Zero-point energy of ²⁰⁵Tl¹⁶O⁻ from local energies

The ¹Σ⁺ state of ²⁰⁵Tl¹⁶O⁻, not rotating, is modelled in cm⁻¹ on the whole line by

H = −2.909 d²/dx² + V, V = 28930y² − 1000y³ + 1100y⁴, y = 1 − e⁻ˣ < 1.

Here x = 1.6(r − 2.023) for a bond length r in Å, and the reduced mass 14.837 u gives the kinetic coefficient K = 2.909. V was fitted to CCSD(T)/def2-TZVPPD energies from 1.80 to 2.36 Å (rms error 1 cm⁻¹ about its unrounded minimum) and made to keep a single well outside that range; the rounded numbers define H.

Enclose the lowest eigenvalue E₀, and test the spectroscopic formulas for ²⁰⁵Tl¹⁶O⁻ against it. All claims are about this model, not about experiment.

Bounds, including any figure marked "at least", are rounded outwards (lower ones down, upper ones up). Slacks and percentages come from the printed numbers.

Expanding, V = 28930(x² − 1.035x³ + 0.6732x⁴ + …). Perturbation theory then gives levels Y₀₀ + ωₑ(v + ½) − ωₑxₑ(v + ½)², with ωₑ = 2√(2.909·28930) = 580.197794, ωₑxₑ = 2.900434 and Dunham's constant Y₀₀ = 0.053287.

A Morse curve D(y − η)² has levels (2v + 1)√(KD)(1 − η) − K(v + ½)². With D = 28708 and η = 5×10⁻⁵, V minus that curve is about −7.177×10⁻⁵ + 2.871y + 222y² − 1000y³ + 1100y⁴, which is at least −0.01 (lowest at y = −0.006). So

E₀ ≥ √(2.909·28708)·0.99995 − 2.909/4 − 0.01 ≥ 288.23.

For A = d/dx + W(y), H = K A†A + U with U = V − KW² + K(1 − y)dW/dy, so E₀ ≥ min U. A linear W repeats the Morse comparison. A term wy² in W would cancel the −1000y³ at w ≈ −1.72, and keeps U bounded below for |w| < √(1100/2.909) = 19.4. Take

W = −0.51726 + 99.75y − 1.72y²,
U ≈ 289.3944 + 0.009803y − 9.901y² − 1.806y³ + 1091y⁴.

U has minima 289.3719 at y = −0.067 and 289.3721 at y = 0.068, so E₀ ≥ 289.371. That removes 95% of the Morse bound's slack. It is still 0.056 under the best upper bound below, 289.4267060. In an uncertified grid solution the discarded K⟨A†A⟩ accounts for 3.1×10⁻⁵ cm⁻¹, and the rest is the mean of U above the bound.

From above, take φ = exp(−99.27x − 99.8e⁻ˣ). Integrating by parts, 199.6⟨yⁿ⁺¹⟩ = (1.06 − n)⟨yⁿ⟩ + n⟨yⁿ⁻¹⟩, so ⟨y⟩ = 0.005311, ⟨y²⟩ = 0.00501161642, ⟨y³⟩ = 2.9611×10⁻⁵ and ⟨y⁴⟩ = 7.5037×10⁻⁵. The kinetic energy is 2.909·99.27/2, and

E₀ ≤ ⟨H⟩ ≈ 144.388215 + 144.986063 − 0.029611 + 0.082541, at most 289.42721.

The local energy Hφ/φ ≈ 289.501 + 17.42y − 43.76y² − 1000y³ + 1100y⁴ has variance σ² = 0.86221. Also V ≥ 28700y², which puts E₁ above 860.2. Temple's inequality, E₀ ≥ ⟨H⟩ − σ²/(E₁ − ⟨H⟩), then lowers ⟨H⟩ by 0.86221/(860.2 − 289.42721) ≈ 0.001511, to E₀ ≥ 289.42569.

Now multiply φ by a polynomial F(y). Any positive ψ gives Barta's bound E₀ ≥ min Hψ/ψ, which is the factorization with W = −ψ′/ψ; a linear program chooses F for it. Temple's bound uses the F of lowest energy (Ritz's). Each slack is the distance below 289.4267060, relative to the anharmonic shift |E₀ − ωₑ/2| = 0.672.

degree ≤ | Barta | slack | Temple | slack | Ritz (upper) | time
0 | 201.35 | 13100% | 289.42569 | 0.15% | 289.42721 | 200 ms
2 | 285.29 | 616% | 289.42571 | 0.15% | 289.42717 | 400 ms
4 | 289.395 | 4.7% | 289.4267058 | 3.0×10⁻⁵% | 289.4267060 | 500 ms
6 | 289.426683 | 0.0034% | 289.4267059 | 1.5×10⁻⁵% | 289.4267060 | 900 ms
8 | 289.4267032 | 0.00042% | 289.4267059 | 1.5×10⁻⁵% | 289.4267060 | 1.5 s

Barta's certificate for degree ≤ 4 is F = 1 − 0.01275y + 0.016y² + 0.585y³ + 0.23y⁴. Its local energy dips to 2036 at y = −1.596, 289.3956 at y = −0.070 and 289.3961 at y = 0.068, while φ has an rms width of 0.071 in y. Sturm's theorem shows that neither F nor (H − 289.395)(Fφ)/φ has a root with y ≤ 1.

Barta's bound passes Temple's for φ alone at degree 6. For ²⁰⁵Tl¹⁶O⁻ the best enclosure is 289.4267059 ≤ E₀ ≤ 289.4267060 cm⁻¹. Hence ωₑ/2 = 290.099 is too high by at least 0.67, ωₑ/2 − ωₑxₑ/4 = 289.3738 is too low by at least 0.052 and ωₑ/2 − ωₑxₑ/4 + Y₀₀ = 289.427076 is too high by at least 0.00036.

Gaps and ratios use the printed bounds unless stated. Intermediate decimals and uncertified values are each rounded from full precision, but the tested formulas use the printed constants. The final lower bound is the table's at degree 6, and the worked certificates are lower rungs.